Counting the bound states of a Hulthén potential with exponential terms

(a) A particle in three dimensions has H = −∇² + V with V = −6/(e^r − 1) + e^(−r) − 2e^(−2r) (ħ²/2m = 1). How many levels E₀ < E₁ < … lie below the continuum among s states? Also enclose the highest of them.
(b) As in (a), with V = −6/(e^r − 1) + e^(−r) − 6e^(−2r).

Bounds are rounded outwards (lower ones down, upper ones up). Gaps and percentages come from the rounded numbers as printed.

(a) All levels below are those among s states. On u = rψ, with u(0) = 0, H acts as −u″ + Vu. Put z = 1 − e^(−r) ∈ (0, 1), so that z′ = 1 − z and V = −6/z + 5 + 3z − 2z². The continuum starts at 0, which is also the min–max value of any level that doesn't exist.

The Hulthén potential V₀ = −9/z has levels eₙ = −(9 + (n + 1)²)²/(2n + 2)² while (n + 1)² < 9, and a continuum from −9. Since
  z(V − V₀ − 9) = 3 − 4z + 3z² − 2z³ = (1 − z)[2(z − 1/4)² + 23/8] ≥ 0
min–max gives E₂ ≥ −9 + 9 = 0. So there are at most two levels among s states.

Take φ = z e^(−r/2) and the orthogonal χ = (z − 3/4)φ. Matrix elements are taken as (g, Hh) = ∫(g′h′ + Vgh). Averaging over the normalized φ², ⟨zⁿ⁺¹⟩/⟨zⁿ⟩ = (n + 3)/(n + 4), so ⟨1/z²⟩ = 3, ⟨1/z⟩ = 3/2, ⟨z⟩ = 3/4, ⟨z²⟩ = 3/5, ⟨z³⟩ = 1/2 and ⟨z⁴⟩ = 3/7. Then
  (φ, Hφ) = ⟨1/z² − 9/z + 29/4 + 3z − 2z²⟩ = 3 − 27/2 + 29/4 + 9/4 − 6/5 = −11/5
  (φ, Hχ) = ⟨−3/(4z²) + 35/(4z) − 271/16 + 13z/2 + 9z²/2 − 2z³⟩ = −9/4 + 105/8 − 271/16 + 39/8 + 27/10 − 1 = 41/80
  (χ, Hχ) = ⟨9/(16z²) − 129/(16z) + 1621/64 − 439z/16 + 45z²/8 + 6z³ − 2z⁴⟩ = 27/16 − 387/32 + 1621/64 − 1317/64 + 27/8 + 3 − 6/7 = −31/224
  ‖χ‖² = ⟨9/16 − 3z/2 + z²⟩ = 9/16 − 9/8 + 3/5 = 3/80
The Ritz values solve (E + 11/5)(E + 155/42) = 1681/240, so E₀ ≤ −1237/420 − √((313/420)² + 1681/240) < −5.6947 and E₁ ≤ −1237/420 + √((313/420)² + 1681/240) < −0.1957. That is below 0, so the count among s states is exactly two.

The Hulthén potential V₀ = −37/(6z) has levels eₙ = −(37/6 + (n + 1)²)²/(2n + 2)² while (n + 1)² < 37/6, and a continuum from −37/6. Since
  z(V − V₀ − 37/6) = 1/6 − 7z/6 + 3z² − 2z³ = (1 − z)[2(z − 1/4)² + 1/24] ≥ 0
min–max gives E₁ ≥ −3721/576 + 37/6 = −169/576.

So −0.2935 ≤ E₁ ≤ −0.1957, a gap of 50% of its binding energy. Numerically (uncertified) E₁ ≈ −0.19698. On the same scale the lower bound misses it by 49%, and the upper by 0.65%.

(b) Put z = 1 − e^(−r) ∈ (0, 1), so that z′ = 1 − z and V = −6/z + 1 + 11z − 6z².

The Hulthén potential V₀ = −9/z has levels eₙ = −(9 + (n + 1)²)²/(2n + 2)² while (n + 1)² < 9, and a continuum from −9. Since
  z(V − V₀ − 9) = 3 − 8z + 11z² − 6z³ = (1 − z)[6(z − 5/12)² + 47/24] ≥ 0
min–max gives E₂ ≥ −9 + 9 = 0. So there are at most two levels among s states.

Take φ = z e^(−2r/3) and the orthogonal χ = (z − 9/13)φ. Averaging over the normalized φ², ⟨zⁿ⁺¹⟩/⟨zⁿ⟩ = 3(n + 3)/(3n + 13), so ⟨1/z²⟩ = 35/9, ⟨1/z⟩ = 5/3, ⟨z⟩ = 9/13, ⟨z²⟩ = 27/52, ⟨z³⟩ = 405/988 and ⟨z⁴⟩ = 3645/10868. Then
  (φ, Hφ) = ⟨1/z² − 28/(3z) + 34/9 + 11z − 6z²⟩ = 35/9 − 140/9 + 34/9 + 99/13 − 81/26 = −61/18
  (φ, Hχ) = ⟨−9/(13z²) + 110/(13z) − 190/13 − 254z/117 + 197z²/13 − 6z³⟩ = −35/13 + 550/39 − 190/13 − 254/169 + 5319/676 − 1215/494 = 2077/2964
  (χ, Hχ) = ⟨81/(169z²) − 1224/(169z) + 3790/169 − 9599z/507 − 15203z²/1521 + 251z³/13 − 6z⁴⟩ = 315/169 − 2040/169 + 3790/169 − 28797/2197 − 45609/8788 + 101655/12844 − 10935/5434 = −12443/70642
  ‖χ‖² = ⟨81/169 − 18z/13 + z²⟩ = 81/169 − 162/169 + 27/52 = 27/676
The Ritz values solve (E + 61/18)(E + 24886/5643) = 4313929/350892, so E₀ ≤ −88019/22572 − √((11525/22572)² + 4313929/350892) < −7.4427 and E₁ ≤ −88019/22572 + √((11525/22572)² + 4313929/350892) < −0.3561. That is below 0, so the count among s states is exactly two.

The Hulthén potential V₀ = −57/(8z) has levels eₙ = −(57/8 + (n + 1)²)²/(2n + 2)² while (n + 1)² < 57/8, and a continuum from −57/8. Since
  z(V − V₀ − 57/8) = 9/8 − 49z/8 + 11z² − 6z³ = (1 − z)[6(z − 5/12)² + 1/12] ≥ 0
min–max gives E₁ ≥ −7921/1024 + 57/8 = −625/1024.

So −0.6104 ≤ E₁ ≤ −0.3561, a gap of 71% of its binding energy. Numerically (uncertified) E₁ ≈ −0.35787. On the same scale the lower bound misses it by 71%, and the upper by 0.49%.